Quantum Max Cut on a graph with 8 vertices and 14 edges

On 8 qubits, hᵢⱼ = (1 − SWAPᵢⱼ)/2 projects on a singlet. Bound the top eigenvalue λ of Σ hᵢⱼ over the 14 edges 1–2, 1–4, 1–6, 2–3, 2–8, 3–4, 3–7, 3–8, 4–5, 4–6, 5–6, 5–8, 6–7, 7–8.

Bounds are rounded outwards (lower ones down, upper ones up). Percentages come from the printed bounds, and the share of λ that the matching achieves is rounded down.

Any state's score bounds λ from below. A maximum cut, {1,3,6,8} | {2,4,5,7}, misses 1–6, 3–8, 4–5, and scores 11/2 as a product state. Singlets on the matching 1–6, 2–8, 3–7, 4–5 leave 1/4 on the other edges, and score 4 + 10/4 = 6.5.

From above, a star of d edges has Σh ≤ (d+1)/2, so the positive parts of 2⟨h⟩ − 1 form a fractional matching. Its dual, yᵢ + yⱼ ≥ 1 with y = 1/2 on every vertex, gives λ ≤ (14 + 4)/2 = 9.

Squares of Hermitian operators are nonnegative, and expand by h² = h and {hᵢⱼ, hᵢₖ} = (hᵢⱼ + hᵢₖ − hⱼₖ)/2. Images are under (1 2)(3 4)(5 7)(6 8).
  (2 − (h₁₂ + h₁₄ + h₁₆))² = 4 − 2(h₁₂ + h₁₄ + h₁₆) − 0.5(h₂₄ + h₂₆ + h₄₆), weight 135, 2 images
  (10 − 4(h₁₄ + h₄₅ + h₄₆) − 5h₃₄)² = 100 − 38(h₁₄ + h₄₅ + h₄₆) − 45h₃₄ − 10(h₁₃ + h₃₅ + h₃₆) − 8(h₁₅ + h₁₆ + h₅₆), weight 6, 2 images
  (9 − 4(h₁₆ + h₅₆) − 3h₄₆ − 5h₆₇)² = 81 − 32(h₁₆ + h₅₆) − 25.5h₄₆ − 37.5h₆₇ − 6(h₁₄ + h₄₅) − 8h₁₅ − 10(h₁₇ + h₅₇) − 7.5h₄₇, weight 7, 2 images
  (2 − (h₃₇ + h₆₇ + h₇₈))² = 4 − 2(h₃₇ + h₆₇ + h₇₈) − 0.5(h₃₆ + h₃₈ + h₆₈), weight 136, 2 images
The weighted sum is ≥ 0, with constant 2×135×4 + 2×6×100 + 2×7×81 + 2×136×4 = 4502. Dropping non-edges, each coefficient of −h should reach 542:
  1–2: 2×135×2 = 540, short by 2
  1–4, 2–3: 135×2 + 6×38 + 7×6 = 540, short by 2 each
  1–6, 2–8: 135×2 + 6×8 + 7×32 = 542
  3–4: 2×6×45 = 540, short by 2
  3–7, 4–5: 6×38 + 7×6 + 136×2 = 542
  3–8, 4–6: 135×0.5 + 6×38 + 7×25.5 + 136×0.5 = 542
  5–6, 7–8: 6×8 + 7×32 + 136×2 = 544
  5–8, 6–7: 7×37.5 + 136×2 = 534.5, short by 7.5 each
Since h ≤ 1, λ ≤ (4502 + 23)/542 < 8.3488.

Diagonalization certifies 7.69048 ≤ λ ≤ 7.69049. Measured from the lower end, the stars are 17% off and these squares 8.6%. At level k of a hierarchy, a semidefinite program finds the best sum of squares of degree-k polynomials in Paulis or swaps:
  Pauli level 1 (16 moments): λ ≤ 10.1155, 32% off
  swap level 1 (130 moments): λ ≤ 7.7778, 1.1% off
  Pauli level 2 (130 moments): λ ≤ 7.7155, 0.33% off
  swap level 1 plus products of two edges (356 moments, 0.5 s): λ ≤ 7.69049, <0.001% off

Uncertified ⟨h⟩ at swap level 1 (in brackets, the top eigenstate), for one edge of each symmetry class: 0.75 (0.76) on 1–2, 0.66 (0.70) on 1–4, 0.37 (0.30) on 1–6, 0.72 (0.73) on 3–4, 0.44 (0.39) on 3–7, 0.31 (0.28) on 3–8, 0.62 (0.67) on 5–6, 0.76 (0.76) on 5–8.

Total spin 4 scores 0. For each lower total spin S, the top eigenvalue, and its bound from swap level 1 with ⟨hS²⟩ = S(S+1)⟨h⟩ imposed:
  S = 3, irrep [7,1], dimension 8 − 1 = 7: 3; bound 3.063
  S = 2, irrep [6,2], dimension 28 − 8 = 20: 5.399; bound 5.511
  S = 1, irrep [5,3], dimension 56 − 28 = 28: 6.873; bound 7.080
  S = 0, irrep [4,4], dimension 70 − 56 = 14: 7.690; bound 7.760
Only S = 0 has a bound reaching λ.

By the printed squares alone, the matching achieves 6.5/8.3488 ≥ 77.8% of λ.